How small can Au⁹⁺ be?

The gold ion Au⁹⁺ has 70 electrons and a fixed nucleus, with H = Σᵢ(−½∇ᵢ² − 79/rᵢ) + W (continuum, nonrelativistic, atomic units), where W sums 1/rᵢⱼ over 2415 pairs. What do bounds on energies prove about ⟨Σrᵢ⟩, ⟨Σrᵢ²⟩ and ⟨Σ1/rᵢ²⟩ in an exact ground state, of energy E?

Bounds are rounded outwards (lower ones down, upper ones up), as are the two percentages that pin ⟨Σ1/rᵢ²⟩. The gap and percentages come from the printed numbers.

The Hartree–Fock determinant [Xe] 4f¹⁴ 5d² ³F gives E ≤ −17843. So for an observable A and any number t, a lower bound L on H + tA gives, in the ground state, t⟨A⟩ ≥ L − E ≥ L + 17843. Smearing the 70 electrons to Gaussians of width s lowers their repulsion, and their difference from a screening charge (charges q shaped like exp(−r²/a²)) has a positive Coulomb energy. Dropping that square gives Onsager's inequality W ≥ Σᵢu(rᵢ) − D, with u(r) = maxₛ[Σq erf(r/√(a² + s²))/r − 1/(√(2π)s)] and D = ΣΣqq′/√(π(a² + a′²)). That leaves independent electrons, whose lowest levels we add up. At t = 0, (q, a) = (3.7, 0.027), (14.4, 0.098), (30.9, 0.3), (20.7, 0.71) gives D ≤ 6694.80 (the unrounded sum of self-energies near 202, 844, 1270, 241 and cross terms near 591, 428, 122, 1591, 469, 936). At a few radii, with one term for each Gaussian and the smeared electron's self-energy last, adding the terms as rounded:

r | best s | u(r) | screened charge 79 − ru
0.01 | 0.014 | 132 + 164 + 116 + 33 − 28 = 417 | 74.8
0.03 | 0.018 | 100 + 158 + 116 + 33 − 22 = 385 | 67.5
0.1 | 0.038 | 36.9 + 118.3 + 111.2 + 32.6 − 10.5 = 288.5 | 50.2
0.3 | 0.090 | 12.3 + 47.9 + 84.9 + 30.8 − 4.4 = 171.5 | 27.6
1 | 0.32 | 3.70 + 14.40 + 30.86 + 19.26 − 1.25 = 66.97 | 12.0
3 | 1.2 | 1.23 + 4.80 + 10.29 + 6.88 − 0.33 = 22.87 | 10.4

Lower bounds on the filled levels of −½∇² − 79/r + u are 1s² −2718.36, 2s² −463.07, 2p⁶ −447.10, 3s² −114.51, 3p⁶ −106.63, 3d¹⁰ −91.50, 4s² −29.67, 4p⁶ −26.17, 4d¹⁰ −19.63, 4f¹⁴ −10.76, 5s² −9.29, 5p⁶ −8.06, 5d² −5.94, so E ≥ −11471.38 − 6694.80 ≥ −18167. That gap, 324 or 1.8% of the upper bound's size, gets divided by t, so t can't be small, while a large t distorts the atom.

The virial theorem puts the kinetic energy at T ≤ 18167. Hardy's inequality gives ⟨Σ1/rᵢ²⟩ ≤ 8T ≤ 145336. Filling oscillator shells, 2 × 1.5 + 6 × 2.5 + 12 × 3.5 + 20 × 4.5 + 30 × 5.5 = 315, gives ⟨Σrᵢ²⟩ ≥ 315²/2T ≥ 2.7. Filling hydrogenic ones gives ⟨Σ1/rᵢ⟩ ≤ 2√((2/2 + 8/8 + 18/18 + 32/32 + 10/50)T) ≤ 553, so ⟨Σrᵢ⟩ ≥ 70²/553 ≥ 8.8. Adding tA to the one-electron potential, and refitting the screening, gives, around the best t:

A | t | L | ⟨A⟩
Σ1/rᵢ² | −0.02 | −18888 | ≤ 52250
Σ1/rᵢ² | −0.05 | −20298 | ≤ 49100
Σ1/rᵢ² | −0.1 | −24926 | ≤ 70830
Σ1/rᵢ² | 0.03 | −17287 | ≥ 18533
Σ1/rᵢ² | 0.07 | −16361 | ≥ 21171
Σ1/rᵢ² | 0.15 | −14999 | ≥ 18960
Σrᵢ | 70 | −16474 | ≥ 19.5
Σrᵢ | 150 | −14812 | ≥ 20.2
Σrᵢ | 300 | −12098 | ≥ 19.1
Σrᵢ² | 70 | −17312 | ≥ 7.5
Σrᵢ² | 150 | −16608 | ≥ 8.2
Σrᵢ² | 300 | −15613 | ≥ 7.4

With the term 150r², (q, a) = (1.7, 0.018), (5.7, 0.053), (15.4, 0.13), (47.1, 0.34) gives D ≤ 8159.57 and, per electron, the lower bounds 1s² −2680.94, 2s² −428.12, 2p⁶ −411.98, 3s² −80.48, 3p⁶ −72.63, 3d¹⁰ −57.56, 4s² 13.46, 4p⁶ 16.85, 4d¹⁰ 22.89, 4f¹⁴ 29.80, 5s² 62.79, 5p⁶ 64.34, 5g² 64.39, so H + tA ≥ −8447.82 − 8159.57 ≥ −16608. Hence ⟨Σrᵢ²⟩ ≥ (−16608 + 17843)/150 ≥ 8.2. Compared with t = 0, this filling has 2 more in 5g, with 2 fewer in 5d.

With the term 150r, (q, a) = (2.4, 0.021), (9, 0.068), (22.2, 0.18), (36.3, 0.37) gives D ≤ 8398.75 and, per electron, the lower bounds 1s² −2665.92, 2s² −408.60, 2p⁶ −393.33, 3s² −53.12, 3p⁶ −45.90, 3d¹⁰ −32.36, 4s² 47.17, 4p⁶ 50.36, 4d¹⁰ 55.99, 4f¹⁴ 62.46, 5s² 95.45, 5p⁶ 96.95, 5d² 99.26, so H + tA ≥ −6412.30 − 8398.75 ≥ −14812. Hence ⟨Σrᵢ⟩ ≥ (−14812 + 17843)/150 ≥ 20.2.

The term −0.05/r² lowers the effective l of s states to √(¼ − 0.1) − ½ = −0.11. Then (q, a) = (3.2, 0.022), (13.2, 0.087), (28.8, 0.27), (24.2, 0.65) gives D ≤ 6798.21 and, per electron, the lower bounds 1s² −3540.89, 2s² −544.74, 2p⁶ −466.32, 3s² −132.33, 3p⁶ −110.65, 3d¹⁰ −93.12, 4s² −34.26, 4p⁶ −27.26, 4d¹⁰ −20.09, 4f¹⁴ −10.98, 5s² −10.43, 5p⁶ −8.38, 5d² −6.14, so H + tA ≥ −13499.06 − 6798.21 ≥ −20298. Hence ⟨Σ1/rᵢ²⟩ ≤ (−20298 + 17843)/(−0.05) ≤ 49100.

For comparison, per electron in the determinant's (not canonical) orbitals:

subshell | ⟨1/r²⟩ | ⟨r⟩ | ⟨r²⟩
1s | 12338 | 0.0192 | 0.000491
2s | 1381 | 0.0806 | 0.00762
2p | 461 | 0.0682 | 0.00562
3s | 314 | 0.203 | 0.0471
3p | 105 | 0.194 | 0.0434
3d | 61.0 | 0.169 | 0.0334
4s | 79.1 | 0.447 | 0.225
4p | 26.1 | 0.451 | 0.231
4d | 14.2 | 0.460 | 0.243
4f | 7.88 | 0.479 | 0.274
5s | 16.9 | 0.986 | 1.08
5p | 5.42 | 1.04 | 1.22
5d | 2.56 | 1.20 | 1.62
sum over all 70 | 32711 | 29.4 | 21.6

So ⟨Σ1/rᵢ²⟩, of which 1s supplies 75%, is pinned between 64% and 151% of the determinant's value. The bound on ⟨Σrᵢ⟩ reaches 69% (from T alone, 30%), and that on ⟨Σrᵢ²⟩, of which 5p supplies 34%, reaches 38% (from T alone, 13%). Neither gets an upper bound, since for t < 0 the energy is unbounded below.